Uncertainty principles compared for a linear-plus-cubic potential in three dimensions

(a) A particle in three dimensions has H = −∇² + V with V = r³/4 + 9r (ħ²/2m = 1). E₀ is its lowest energy. Find which inequalities for the kinetic energy T bound E₀, and how well.
(b) E₀ is its lowest energy with angular momentum ℓ = 2. The rest is as in (a).
(c) E₀ is its lowest energy with angular momentum ℓ = 3. The rest is as in (a).

Bounds are rounded outwards (lower ones down, upper ones up). Gaps and percentages come from the rounded numbers as printed.

(a) The ground state has no node, so work among radial states. Here ∇²ψ = ψ″ + 2ψ′/r, with weight r².

The radial field r^q has divergence (q + 2)r^(q − 1), so Cauchy–Schwarz gives 4T⟨r^(2q)⟩ ≥ (q + 2)²⟨r^(q − 1)⟩². The power means ⟨r^k⟩^(1/k) grow with k.

Hardy, q = −1. T ≥ (1/4)⟨1/r²⟩, so H ≥ U = r³/4 + 9r + 1/(4r²), and
  r²(U − 51/10) = r⁵/4 + 9r³ − 51r²/10 + 1/4 = (r − 2/5)²(r³/4 + r²/5 + 228r/25 + 41/250) + 2(r − 83/250)² + 207/62500 ≥ 0
gives E₀ ≥ 51/10 = 5.1.

Coulomb, q = 0. With s = 1/⟨1/r⟩, T ≥ 1/s², while ⟨r³⟩ ≥ s³ and ⟨r⟩ ≥ s. So ⟨H⟩ ≥ F = s³/4 + 9s + 1/s², and
  s²(F − 41/5) = s⁵/4 + 9s³ − 41s²/5 + 1 = (s − 3/5)²(s³/4 + 3s²/10 + 250s/27 + 25/9) + 29s³/2700 + 19s²/750 ≥ 0
gives E₀ ≥ 41/5 = 8.2.

Intermediate, q = 1/2. With s = ⟨r⟩, ⟨1/√r⟩² ≥ 1/s and T ≥ 25/(16s²), while ⟨r³⟩ ≥ s³ and ⟨r⟩ = s. So ⟨H⟩ ≥ F = s³/4 + 9s + 25/(16s²), and
  s²(F − 19/2) = s⁵/4 + 9s³ − 19s²/2 + 25/16 = s(s − 2/3)²(s²/4 + s/3 + 28/3) + (151/54)(s − 112/151)² + 1573/65232 ≥ 0
gives E₀ ≥ 19/2 = 9.5.

Heisenberg, q = 1. With s = √⟨r²⟩, T ≥ 9/(4s²). But ⟨r⟩ ≤ s points the wrong way for 9r, so the minimum of s³/4 + 9s + 9/(4s²), about 10.84, is not shown to be a bound. Numerically it lies above E₀.

Upper bound. The mean energy of any trial state is at least E₀. The state ψ = e^(−a²r²/2) has ⟨rⁿ⁺²⟩/⟨rⁿ⟩ = (n + 3)/(2a²) and ⟨r⟩ = 2/(√π·a), and kinetic energy 3a²/2. So ⟨H⟩ = 3a²/2 + 1/(√π·a³) + 18/(√π·a), which has a minimum near a = 1.54, and a = 3/2 gives E₀ ≤ 27/8 + 8/(27√π) + 12/√π < 10.313.

So 9.500 ≤ E₀ ≤ 10.313, a gap of 7.9% of the zero-point energy. Numerically (uncertified) E₀ ≈ 10.2837. On the same scale the lower bounds 5.100, 8.200 and 9.500 miss it by 50%, 20% and 7.6%, and the upper by 0.28%.

(b) Writing ψ = r²Yf(r), with Y a spherical harmonic, makes f a radial function in 7 dimensions, with ∇²f = f″ + 6f′/r and weight r⁶.

The radial field r^q has divergence (q + 6)r^(q − 1), so Cauchy–Schwarz gives 4T⟨r^(2q)⟩ ≥ (q + 6)²⟨r^(q − 1)⟩².

Hardy, q = −1. T ≥ (25/4)⟨1/r²⟩, so H ≥ U = r³/4 + 9r + 25/(4r²), and
  r²(U − 46/3) = r⁵/4 + 9r³ − 46r²/3 + 25/4 = (r − 13/12)²(r³/4 + 13r²/24 + 21600r/2197 + 900/169) + 20509r³/421824 + 4259r²/584064 ≥ 0
gives E₀ ≥ 46/3 > 15.333.

Coulomb, q = 0. With s = 1/⟨1/r⟩, T ≥ 9/s², while ⟨r³⟩ ≥ s³ and ⟨r⟩ ≥ s. So ⟨H⟩ ≥ F = s³/4 + 9s + 9/s², and
  s²(F − 432/25) = s⁵/4 + 9s³ − 432s²/25 + 9 = (s − 6/5)²(s³/4 + 3s²/5 + 252s/25 + 756/125) + 909/3125 ≥ 0
gives E₀ ≥ 432/25 = 17.28.

Intermediate, q = 1/2. With s = ⟨r⟩, ⟨1/√r⟩² ≥ 1/s and T ≥ 169/(16s²), while ⟨r³⟩ ≥ s³ and ⟨r⟩ = s. So ⟨H⟩ ≥ F = s³/4 + 9s + 169/(16s²), and
  s²(F − 55/3) = s⁵/4 + 9s³ − 55s²/3 + 169/16 = s(s − 4/3)²(s²/4 + 2s/3 + 31/3) + (217/27)(s − 8/7)² + 197/3024 ≥ 0
gives E₀ ≥ 55/3 > 18.333.

Heisenberg, q = 1. With s = √⟨r²⟩, T ≥ 49/(4s²). But ⟨r⟩ ≤ s points the wrong way for 9r, so the minimum of s³/4 + 9s + 49/(4s²), about 19.48, is not shown to be a bound. Numerically it lies above E₀.

Upper bound. The state f = e^(−a²r²/2) has ⟨rⁿ⁺²⟩/⟨rⁿ⟩ = (n + 7)/(2a²) and ⟨r⟩ = 16/(5√π·a), and kinetic energy 7a²/2. So ⟨H⟩ = 7a²/2 + 16/(5√π·a³) + 144/(5√π·a), which has a minimum near a = 1.40, and a = 7/5 gives E₀ ≤ 343/50 + 400/(343√π) + 144/(7√π) < 19.125.

So 18.333 ≤ E₀ ≤ 19.125, a gap of 4.1% of the height above the bottom of the well. Numerically (uncertified) E₀ ≈ 19.1092. On the same scale the lower bounds 15.333, 17.280 and 18.333 miss it by 20%, 9.6% and 4.1%, and the upper by 0.083%.

(c) Writing ψ = r³Yf(r), with Y a spherical harmonic, makes f a radial function in 9 dimensions, with ∇²f = f″ + 8f′/r and weight r⁸.

The radial field r^q has divergence (q + 8)r^(q − 1), so Cauchy–Schwarz gives 4T⟨r^(2q)⟩ ≥ (q + 8)²⟨r^(q − 1)⟩².

Hardy, q = −1. T ≥ (49/4)⟨1/r²⟩, so H ≥ U = r³/4 + 9r + 49/(4r²), and
  r²(U − 526/27) = r⁵/4 + 9r³ − 526r²/27 + 49/4 = (r − 4/3)²(r³/4 + 2r²/3 + 31r/3 + 62/9) + 1/324 ≥ 0
gives E₀ ≥ 526/27 > 19.481.

Coulomb, q = 0. With s = 1/⟨1/r⟩, T ≥ 16/s², while ⟨r³⟩ ≥ s³ and ⟨r⟩ ≥ s. So ⟨H⟩ ≥ F = s³/4 + 9s + 16/s², and
  s²(F − 64/3) = s⁵/4 + 9s³ − 64s²/3 + 16 = s(s − 3/2)²(s²/4 + 3s/4 + 171/16) + (217/24)(s − 4617/3472)² + 5093/444416 ≥ 0
gives E₀ ≥ 64/3 > 21.333.

Intermediate, q = 1/2. With s = ⟨r⟩, ⟨1/√r⟩² ≥ 1/s and T ≥ 289/(16s²), while ⟨r³⟩ ≥ s³ and ⟨r⟩ = s. So ⟨H⟩ ≥ F = s³/4 + 9s + 289/(16s²), and
  s²(F − 67/3) = s⁵/4 + 9s³ − 67s²/3 + 289/16 = (s − 3/2)²(s³/4 + 3s²/4 + 171s/16 + 289/36) + s²/72 + 7s/192 ≥ 0
gives E₀ ≥ 67/3 > 22.333.

Heisenberg, q = 1. With s = √⟨r²⟩, T ≥ 81/(4s²). But ⟨r⟩ ≤ s points the wrong way for 9r, so the minimum of s³/4 + 9s + 81/(4s²), about 23.31, is not shown to be a bound. Numerically it lies above E₀.

Upper bound. The state f = e^(−a²r²/2) has ⟨rⁿ⁺²⟩/⟨rⁿ⟩ = (n + 9)/(2a²) and ⟨r⟩ = 128/(35√π·a), and kinetic energy 9a²/2. So ⟨H⟩ = 9a²/2 + 32/(7√π·a³) + 1152/(35√π·a), which has a minimum near a = 1.36, and a = 11/8 gives E₀ ≤ 1089/128 + 16384/(9317√π) + 9216/(385√π) < 23.006.

So 22.333 ≤ E₀ ≤ 23.006, a gap of 2.9% of the height above the bottom of the well. Numerically (uncertified) E₀ ≈ 22.9912. On the same scale the lower bounds 19.481, 21.333 and 22.333 miss it by 15%, 7.2% and 2.9%, and the upper by 0.064%.